Rydberg blockade on a 22-site patch of the triangular lattice, at detuning Δ = 2

22 atoms sit on a triangular grid of spacing 1 (dots are empty):
 .   .   1   2   .   .   .   .
   .   .   .   3   4   .   .   .
 5   6   7   8   9  10  11   .
   .  12  13  14  15  16  17  18
 .   .   .  19  20   .   .   .
   .   .   .   .  21  22   .   .
A radius of 1.3 blockades 37 pairs. No such pair may be doubly excited. In units of half the Rabi frequency, H = −Σ σˣᵢ − Δk on the allowed configurations, where k counts excited atoms and Δ = 2. Bound the lowest energy E₀.

Bounds, including those on Hψ/ψ, ⟨k⟩ and the cliques' levels, are rounded outwards (lower ones down, upper ones up). Widths come from the printed bounds.

Keeping the blockade only inside the cliques {1,2}, {3,8,9}, {4,10}, {5}, {6,7,12}, {11,16,17}, {13,14,19}, {15,20}, {18}, {21,22} enlarges the space, which can only lower the energy. Each clique is then a superatom whose drive grows as √size, with lowest level −(2 + √(4 + 4×3))/2 = −3, −(2 + √(4 + 4×2))/2 > −2.733 and −(2 + √(4 + 4×1))/2 > −2.415, so E₀ ≥ −4×3 − 4×2.733 − 2×2.415 = −27.762.

Off-diagonal elements are ≤ 0, so E₀ ≥ min Hψ/ψ for any ψ > 0 (Barta). The N(k) configurations with k excitations leave at most F(k) atoms free to be excited. Take ψ = 1.21ᵏ. Then Hψ/ψ (last column) is lowest for an excited set that leaves the most free:
k | N | such a set | its free atoms | F | −k/1.21 − 2k − 1.21F ≥
0 | 1 | {} | {1…22} | 22 | −26.62
1 | 22 | {1} | {3…22} | 20 | −27.03
2 | 194 | {1,5} | {3,4,7…22} | 18 | −27.44
3 | 898 | {1,5,18} | {3,4,7…16,19,20,21,22} | 16 | −27.84
4 | 2390 | {1,5,18,22} | {3,4,7…16,19,20} | 14 | −28.25
5 | 3756 | {1,5,11,18,22} | {3,4,7,8,9,12,13,14,15,19,20} | 11 | −27.45
6 | 3445 | {1,4,5,11,18,22} | {7,8,12,13,14,15,19,20} | 8 | −26.64
7 | 1764 | {1,4,5,8,11,12,18} | {15,19,20,21,22} | 5 | −25.84
8 | 469 | {4,5,8,11,12,15,18,19} | {1,2,21,22} | 4 | −27.46
9 | 60 | {1,4,5,8,11,12,15,18,19} | {21,22} | 2 | −27.86
10 | 4 | {1,4,5,8,11,12,15,18,19,21} | {} | 0 | −28.27
So this ψ gives E₀ ≥ −28.27. From above, ψ = 3.2ᵏ weights the rows by N×10.24ᵏ, mostly k = 6 (1.9%), k = 7 (10.1%), k = 8 (27.4%), k = 9 (35.9%) and k = 10 (24.5%). The unrounded weights give ⟨k⟩ ≥ 8.703, so E₀ ≤ −(2 + 2/3.2)⟨k⟩ ≤ −22.84.

Now let ψ be any function of k. Barta gives E₀ ≥ −27.11 if every ratio r(k) = ψ(k+1)/ψ(k) has F(k)r(k) ≤ 27.11 − 2k − k/r(k−1). Rounding each down:
  r(0) = 27.11/22 → 1.232
  r(1) = (27.11 − 2 − 1/1.232)/20 → 1.214
  r(2) = (27.11 − 4 − 2/1.214)/18 → 1.192
  r(3) = (27.11 − 6 − 3/1.192)/16 → 1.162
  r(4) = (27.11 − 8 − 4/1.162)/14 → 1.119
  r(5) = (27.11 − 10 − 5/1.119)/11 → 1.149
  r(6) = (27.11 − 12 − 6/1.149)/8 → 1.236
  r(7) = (27.11 − 14 − 7/1.236)/5 → 1.489
  r(8) = (27.11 − 16 − 8/1.489)/4 → 1.434
  r(9) = (27.11 − 18 − 9/1.434)/2 → 1.416
and finally 27.11 − 20 − 10/1.416 ≈ 0.048 ≥ 0. This is a tridiagonal eigenproblem with squared off-diagonals (k+1)F(k) = 22, 40, 54, 64, 70, 66, 56, 40, 36, 20. Rayleigh's upper bound replaces F(k) by its mean (k+1)N(k+1)/N(k), giving 22, 2²×194/22 ≈ 35.3, 3²×898/194 ≈ 41.7, 4²×2390/898 ≈ 42.6, 5²×3756/2390 ≈ 39.3, 6²×3445/3756 ≈ 33.0, 7²×1764/3445 ≈ 25.1, 8²×469/1764 ≈ 17.0, 9²×60/469 ≈ 10.4, 10²×4/60 ≈ 6.67.

Or each excited atom brings its own factor:
atoms | neighbours | factor | true occupation ≈
1, 22 | 1: {2} | 1.37 | 0.40
5, 18 | 5: {6} | 1.84 | 0.85
2, 21 | 2: {1,3} | 1.37 | 0.39
4, 19 | 4: {3,9,10} | 1.75 | 0.85
6, 17 | 6: {5,7,12} | 0.71 | 0.003
11, 12 | 11: {10,16,17} | 1.75 | 0.84
3, 20 | 3: {2,4,8,9} | 0.7 | 0.002
7, 16 | 7: {6,8,12,13} | 0.54 | 0.004
8, 15 | 8: {3,7,9,13,14} | 1.75 | 0.84
10, 13 | 10: {4,9,11,15,16} | 0.7 | 0.0002
9, 14 | 9: {3,4,8,10,14,15} | 0.54 | 0.0002
Of the 13,003 configurations, none is worse than the first of these three:
  none excited, all free: −4×1.37 − 4×0.7 − 6×1.75 − 2×1.84 − 2×0.71 − 4×0.54 ≥ −26.040
  {5} excited, {1,2,3,4,7…22} free: −2 − 1/1.84 − 4×1.37 − 4×0.7 − 6×1.75 − 4×0.54 − 0.71 − 1.84 ≥ −26.034
  {1} excited, {3…22} free: −2 − 1/1.37 − 4×0.7 − 6×1.75 − 2×1.84 − 2×0.71 − 4×0.54 − 2×1.37 ≥ −26.030
So E₀ ≥ −26.040, against −28.27 with one factor.

Barta's and Rayleigh's bounds, each optimized separately, with parameters counted after symmetry and widths relative to the 4.8239 that driving provably gains below −20:
  ψ(k), from the two tridiagonal eigenvalues (10 parameters): [−27.1040, −22.9339], 86%
  a factor per excited atom (11 parameters, 0.1 s): [−25.9892, −24.8211], 24%
  × a function of k (20 parameters, 0.2 s): [−25.5104, −24.8214], 14%
  × a factor per free atom (29 parameters, 2 s): [−24.8673, −24.8238], 0.90%
  × pair factors at distance 2 in the blockade graph (49 parameters, 7 s): [−24.8378, −24.8238], 0.29%
  eigenvector (all 13,003 configurations): [−24.8240, −24.8239]

Elsewhere ψ(k) gives [−4.95, −4.52] at Δ = −4, [−14.82, −11.60] at Δ = 0 and [−201.00, −200.33] at Δ = 20. For large Δ the ends approach −10Δ − 20/Δ and −10Δ − 6.67/Δ.